Ising model on the square-octagon lattice, with J₁, J₂, J₃ and h

The infinite square-octagon lattice consists of the integer points (x, y) with exactly one coordinate divisible by 3, with metric R² = x² + y². Each site has a spin σ = ±1, and H = Σ J σᵢσⱼ − Σ h σᵢ, counting each pair once, with couplings labelled by symmetry class.

class | R² | example | pairs per site
1 | 1 | (1,0) to (2,0) | 1/2
2 | 2 | (1,0) to (0,1) | 1
3 | 4 | (−1,0) to (1,0) | 1/2

Bound the ground-state energy per site, E₀, for (J₁, J₂, J₃, h) = (−5, 1, 1, 2), (5, 1, 1, 7), (6, −2, 4, 9), (−5, 2, 3, 1) and (4, 1, 4, 2).

With spatial averages M = ⟨σ⟩ and C = ⟨σᵢσⱼ⟩, the energy per site is E = (1/2)J₁C₁ + J₂C₂ + (1/2)J₃C₃ − hM. An inequality that holds in every state of a small cluster can be averaged over all the cluster's symmetry images. That makes it a linear constraint on these moments in any configuration, periodic or not. Below, a, b, c, … are the values on a cluster's sites, in order, and brackets give the classes of their pairs. Each step adds a constraint that the last optimum violates, and minimizes E again. The steps were picked from a wider search, with the final certificate known.

For (−5, 1, 1, 2), E = −2M − (5/2)C₁ + C₂ + (1/2)C₃. Term by term, E ≥ −6 at the moments (M, C₁, C₂, C₃) = (1, 1, −1, −1).
On the pair a (1,0), b (0,1) [in class 2], L₁ = ⟨(1−a)(1−b)⟩ = 1 − 2M + C₂ ≥ 0. It was −2 at the last optimum; now linear programming gives E ≥ −4 at (1, 1, 1, −1).
On (−1,0), (1,0) [in class 3], L₂ = ⟨(1−a)(1−b)⟩ = 1 − 2M + C₃ ≥ 0. It was −2, but (0, 1, −1, −1) still reaches −4.
On the right triangle a (−1,0), b (1,0), c (0,1) [ac, bc in class 2; ab in 3], ⟨(a+b+c)²⟩ = 3 + 4C₂ + 2C₃ ≥ 1, as the sum is odd, so L₃ = 1 + 2C₂ + C₃ ≥ 0. It was −2; now E ≥ −11/3 at (1/3, 1, −1/3, −1/3).
On the square a (0,−1), b (−1,0), c (1,0), d (0,1) [ab, ac, bd, cd in 2; ad, bc in 3], ⟨(a+b+c+d−1)²⟩ = 5 − 8M + 8C₂ + 4C₃ ≥ 1, so L₄ = 1 − 2M + 2C₂ + C₃ ≥ 0. It was −2/3; now E ≥ −7/2 at (1/2, 1, 0, 0).
The certificate is E + 7/2 = (1/2)L₁ + (1/4)L₂ + (1/4)L₄ + (5/2)(1 − C₁), in which no term is negative. From above, a search of periodic cells suggests σ = −1 only where 3x + y ≡ 1, 2 mod 6 (8-site cell). Per cell 0 of 4, 4 of 8 and 2 of 4 pairs are antiparallel, which matches the optimum, so E₀ = −7/2.
Relative to the ordering energy (a uniformly random configuration’s energy minus this one’s), 7/2, the gap went 71%, 14%, 14%, 4.8%, 0, and dropping one constraint reopens it to 14% (L₁), 14% (L₂) or 4.8% (L₄). For general couplings the multipliers are (h − J₃)/2 on L₁, (J₃ + h − 2J₂)/4 on L₂, (2J₂ + J₃ − h)/4 on L₄ and −J₁/2 on (1 − C₁). Varying h alone, the proof holds for 1 ≤ h ≤ 3. Below 1 the structure is beaten by σ = −1 only where x − y ≡ 1, 2 mod 6 (8-site cell), with moments (0, 1, 0, −1). Above 3 it is beaten by σ = +1 everywhere, with moments (1, 1, 1, 1).

For (5, 1, 1, 7), E = −7M + (5/2)C₁ + C₂ + (1/2)C₃. With L₁ to L₄, E ≥ −8 at (1, −1, 1, 1).
On (1,0), (2,0) [in class 1], L₅ = ⟨(1−a)(1−b)⟩ = 1 − 2M + C₁ ≥ 0. It was −2; now E ≥ −7/2 at (1/2, 0, 0, 0).
The certificate is E + 7/2 = (1/2)L₁ + (1/4)L₂ + (1/4)L₄ + (5/2)L₅. Take σ = −1 only where x ≡ 1 mod 3 (4-site cell). Per cell 1 of 2, 2 of 4 and 1 of 2 pairs are antiparallel, which matches the optimum, so E₀ = −7/2.
Relative to the ordering energy, 7/2, the gap went 129%, 0, and dropping one constraint reopens it to 14% (L₁), 14% (L₂), 4.8% (L₄) or 129% (L₅). As C₂ = −(1/2)L₂ + (1/2)L₄, any configuration within ε of E₀ has −2ε ≤ C₂ ≤ 2ε.

For (6, −2, 4, 9), E = −9M + 3C₁ − 2C₂ + 2C₃. With L₁ to L₅, E ≥ −7 at (0, −1, 1, −1).
On the sites of L₃, (a+b−c)² ≥ 1 gives L₆ = 1 − 2C₂ + C₃ ≥ 0. It was −2; now E ≥ −6 at (1, 1, 1, 1).
The certificate is E + 6 = (3/2)L₂ + 3L₅ + (1/2)L₆ + (1 − C₂). Take σ = +1 everywhere. Per cell 0 of 2, 0 of 4 and 0 of 2 pairs are antiparallel, which matches the optimum, so E₀ = −6.
Relative to the ordering energy, 6, the gap went 17%, 0, and dropping one constraint reopens it to 5.6% (L₂), 100% (L₅) or 17% (L₆). For general couplings the multipliers are (h − J₁)/2 on L₂, J₁/2 on L₅, (J₁ + J₃ − h)/2 on L₆ and h − J₁ − J₂ − J₃ on (1 − C₂). Varying h alone, the proof holds for 8 ≤ h ≤ 10. Below 8 the structure is beaten by σ = −1 only where x + y ≡ 1 mod 3 (4-site cell), with moments (0, −1, 0, −1).

For (−5, 2, 3, 1), E = −M − (5/2)C₁ + 2C₂ + (3/2)C₃. With L₁ to L₆, E ≥ −4 at (0, 1, 0, −1).
The certificate is E + 4 = (1/2)L₃ + (1/2)L₄ + (5/2)(1 − C₁) + (1/2)(1 + C₃). Take σ = −1 only where x − y ≡ 1, 2 mod 6 (8-site cell). Per cell 0 of 4, 4 of 8 and 4 of 4 pairs are antiparallel, which matches the optimum, so E₀ = −4.
Relative to the ordering energy, 4, dropping one constraint reopens the gap to 25% (L₃). Dropping just L₄ costs nothing. The simpler choice of σ = −1 only where x ≡ 1, 2 mod 3 (4-site cell) has moments (0, 1, −1, 1), so the certificate's nonzero term is 1 + C₃ = 2, and it lies (1/2)·2 = 1 above the lower bound.

For (4, 1, 4, 2), E = −2M + 2C₁ + C₂ + 2C₃. With L₁ to L₆, E ≥ −4 at (0, −1, 0, −1).
The certificate is E + 4 = (1/2)L₂ + (1/2)L₄ + 2(1 + C₁) + (1 + C₃). Take σ = −1 only where x + y ≡ 1 mod 3 (4-site cell). Per cell 2 of 2, 2 of 4 and 2 of 2 pairs are antiparallel, which matches the optimum, so E₀ = −4.
As M = −(1/2)L₂ + (1/2)(1 + C₃), any configuration within ε of E₀ has −ε ≤ M ≤ (1/2)ε.

The searches whose results were kept took 0.2 s.